Choosing moments to bound the energy of an acyclic C₁₂H₁₄ non-Kekulé diradical in the Hubbard model

The molecule is C₁₂H₁₄, with the SMILES [CH2]C=CC=CC([CH2])=CC=CC=C. Its 12 carbons, numbered in that order, have one π orbital each, and the 11 bonds are 1–2–…–7, 8–9–10–11–12 and 6–8. The Hamiltonian is H = −t Σ hᵢⱼ + U Σ nᵢ↑nᵢ↓, where hᵢⱼ = Σσ (c†ᵢσ cⱼσ + h.c.) hops along a bond. Here t = 1 and U = 6, so energies are in units of t.

E₀ is the lowest energy of this finite lattice model with 12 π electrons. Which of 11 families of constraints raise a lower bound on it most cheaply?

Bounds are rounded outwards (lower ones down, upper ones up), and in the table of candidates, shares between 1.5% and 2% are rounded down. Unless stated otherwise, gaps and percentages come from the printed numbers.

The Hückel levels are ±2.042, ±1.732, ±1.520, ±1, ±0.720 and 0 (twice), so 12 free electrons leave an open shell, with two in the two orbitals at 0, at a total of −14.03. With the interaction, the best determinant found, with Sᶻ = 1, gives E₀ ≤ −3.564, and a Lanczos vector of spin 1 over 853,776 determinants gives E₀ ≤ −4.652. Their difference, 1.088, serves as the correlation energy.

A ground state makes the matrix ⟨A†B⟩ positive semidefinite for A, B in any list of operators, and has ⟨A†(Σnᵢ − 12)⟩ = 0, so the least ⟨H⟩ under these conditions is a lower bound. The first list has 1, cᵢσ, nᵢ, nᵢ↑nᵢ↓, cᵢ↑cᵢ↓, the spins Sᵢ and their adjoints. Averaging over spin rotations, particle–hole conjugation and the symmetry (1↔12, 2↔11, 3↔10, 4↔9, 5↔8) leaves 169 unknown moments, and the bound is −14.030, which up to rounding is no better than dropping the interaction. No state has the optimal moments found. They make atom 2 empty, single and double with probabilities p₀ = 0.000, p₁ = 1.000 and p₂ = 0.000, for which Cauchy–Schwarz limits √(⟨h₁₂⟩² + ⟨h₂₃⟩²) to √(8p₁)(√p₀ + √p₂) = 0.00, yet they have √(1.620² + 1.103²) = 1.96.

At atom 6 the equations of motion are
  [c₆↑, H] = −c₅↑ − c₇↑ − c₈↑ + 6n₆↓c₆↑,
  [n₆↓c₆↑, H] = 6n₆↓c₆↑ − (n₆↓c₅↑ − S⁻₆c₅↓ + c†₅↓c₆↑c₆↓) − (n₆↓c₇↑ − S⁻₆c₇↓ + c†₇↓c₆↑c₆↓) − (n₆↓c₈↑ − S⁻₆c₈↓ + c†₈↓c₆↑c₆↓).
They suggest some of these 11 candidates, each taken together with adjoints, spin-rotated images and i ↔ j:
- Hubbard operators: nᵢ↓cᵢ↑ on the 12 atoms
- hops: Σσ c†ᵢσ cⱼσ on the 11 bonds
- triplet pairs: cᵢ↑cⱼ↑ on the 11 bonds
- spin-dressed electrons: Sᶻᵢcⱼ↑ + S⁻ᵢcⱼ↓ on the 11 bonds
- charge-dressed electrons: nᵢcⱼ↑ on the 11 bonds
- pair-dressed holes: c†ⱼ↓cᵢ↑cᵢ↓ on the 11 bonds
- spin-3/2 operators: S⁺ᵢcⱼ↓ on the 11 bonds
- electron triples: cᵢ↑cᵢ↓cⱼ↑ on the 11 bonds
- distant spin dressings: Sᶻᵢcₖ↑ + S⁻ᵢcₖ↓ on the 11 pairs i, k two bonds apart
- distant charge dressings: nᵢcₖ↑ on the 11 pairs i, k two bonds apart
- three-site density matrices: ρ ⪰ 0 on the 11 connected triples

Each round tries every candidate left. The table gives the share of the remaining gap that it closes, and in brackets the moments that it adds. Of those that close at least 2% and a third of the round's largest share, the best per added moment is kept. A row ends when its family is kept. We stop after six rounds. Figures for sets whose bounds aren't printed use unrounded values.

candidate | round 1 | round 2 | round 3 | round 4 | round 5 | round 6
Hubbard operators | 87% (49)
hops | 63% (115) | 0% (115) | 0% (115) | 0% (115) | 0% (104) | 6% (92)
triplet pairs | 0% (30) | 0% (30) | 0% (30) | 0% (30) | 0% (30) | 0% (24)
spin-dressed electrons | 0% (111) | 55% (160)
charge-dressed electrons | 74% (111) | 19% (160) | 2% (248) | 4% (248) | 4% (327) | 14% (299)
pair-dressed holes | 62% (100) | 7% (155) | 1% (254) | 3% (254) | 3% (333) | 19% (299)
spin-3/2 operators | 0% (67) | 0% (61) | 39% (44)
electron triples | 0% (67) | 0% (61) | 0% (61) | 0% (61) | 0% (61) | 1% (44)
distant spin dressings | 0% (109) | 24% (161) | 51% (260) | 19% (250)
distant charge dressings | 0% (109) | 1.8% (161) | 1.8% (261) | 3% (261) | 2% (373) | 2% (351)
three-site density matrices | 90% (209) | 46% (192) | 45% (164) | 10% (164) | 4% (153)

round | added | moments | largest block | seconds for the kept set | E₀ ≥ | gap/correlation energy
1 | Hubbard operators | 218 | 14 | 0.1 | −5.856 | 111%
2 | spin-dressed electrons | 378 | 26 | 0.2 | −5.191 | 50%
3 | spin-3/2 operators | 422 | 26 | 0.2 | −4.981 | 30%
4 | distant spin dressings | 672 | 37 | 0.6 | −4.919 | 25%
5 | three-site density matrices | 825 | 37 | 1 | −4.908 | 24%
6 | pair-dressed holes | 1124 | 49 | 1.8 | −4.860 | 19%

The spin-dressed electrons work together with the Hubbard operators: they raise the bound by under 0.001 in round 1, but by 0.665 in round 2. Once the Hubbard operators are in, the gain from three-site density matrices falls from 8.423 to 0.548. Leaving one family out of the final set multiplies its gap by 2.5 (Hubbard operators), 2.1 (spin-dressed electrons), 1.00 (spin-3/2 operators), 1.17 (distant spin dressings), 1.25 (three-site density matrices) and 1.23 (pair-dressed holes).

Here are some uncertified moments of the optima found, beside the symmetry-averaged trial state's. Spin correlations are left out where the energy needn't fix them yet.

moment | round 1 | round 2 | round 6 | trial state
⟨n₁↑n₁↓⟩ | 0.035 | 0.036 | 0.036 | 0.038
⟨n₂↑n₂↓⟩ | 0.064 | 0.061 | 0.061 | 0.059
⟨n₃↑n₃↓⟩ | 0.058 | 0.058 | 0.059 | 0.055
⟨n₄↑n₄↓⟩ | 0.060 | 0.060 | 0.061 | 0.060
⟨n₅↑n₅↓⟩ | 0.056 | 0.057 | 0.057 | 0.054
⟨h₁₂⟩ | 0.992 | 0.927 | 0.902 | 0.958
⟨h₂₃⟩ | 0.870 | 0.789 | 0.747 | 0.654
⟨h₃₄⟩ | 0.889 | 0.838 | 0.830 | 0.796
⟨h₄₅⟩ | 0.904 | 0.859 | 0.827 | 0.793
⟨h₅₆⟩ | 0.797 | 0.730 | 0.706 | 0.631
⟨S₁·S₂⟩ | – | −0.527 | −0.494 | −0.543
⟨S₂·S₃⟩ | – | −0.410 | −0.349 | −0.282
⟨S₃·S₄⟩ | – | −0.446 | −0.413 | −0.395
⟨S₄·S₅⟩ | – | −0.464 | −0.405 | −0.391

The mean occupations per one-electron orbital, each rounded on its own, are:

level | round 1 | round 2 | round 6 | trial state
−2.042 | 1.806 | 1.732 | 1.698 | 1.688
−1.732 | 1.756 | 1.693 | 1.668 | 1.648
−1.520 | 1.712 | 1.657 | 1.635 | 1.606
−1.000 | 1.555 | 1.543 | 1.537 | 1.501
−0.720 | 1.433 | 1.441 | 1.444 | 1.419
0.000 | 1.000 | 1.000 | 1.000 | 1.000
0.720 | 0.567 | 0.559 | 0.556 | 0.581
1.000 | 0.445 | 0.457 | 0.463 | 0.499
1.520 | 0.288 | 0.343 | 0.365 | 0.394
1.732 | 0.244 | 0.307 | 0.332 | 0.352
2.042 | 0.194 | 0.268 | 0.302 | 0.312

With the multipliers checked in interval arithmetic, the families kept give −4.860 ≤ E₀ ≤ −4.652. For other values of U, here is the bracket with the first list and Hubbard operators, and the share of it that one more family closes.

U | 1 | 2 | 4 | 8 | 16
E₀ ≤ | −11.411 | −9.276 | −6.341 | −3.629 | −1.892
E₀ ≥ | −11.783 | −10.001 | −7.481 | −4.757 | −2.634
hops | 0% | 0% | 0% | 0% | 0%
triplet pairs | 0% | 0% | 0% | 0% | 0%
spin-dressed electrons | 62% | 59% | 55% | 56% | 58%
charge-dressed electrons | 14% | 17% | 19% | 19% | 16%
pair-dressed holes | 10% | 9% | 8% | 5% | 2%
spin-3/2 operators | 0% | 0% | 0% | 0% | 0%
electron triples | 0% | 0% | 0% | 0% | 0%
distant spin dressings | 42% | 36% | 29% | 20% | 10%
distant charge dressings | 14% | 8% | 4% | 1% | 0.1%
three-site density matrices | 14% | 24% | 36% | 52% | 64%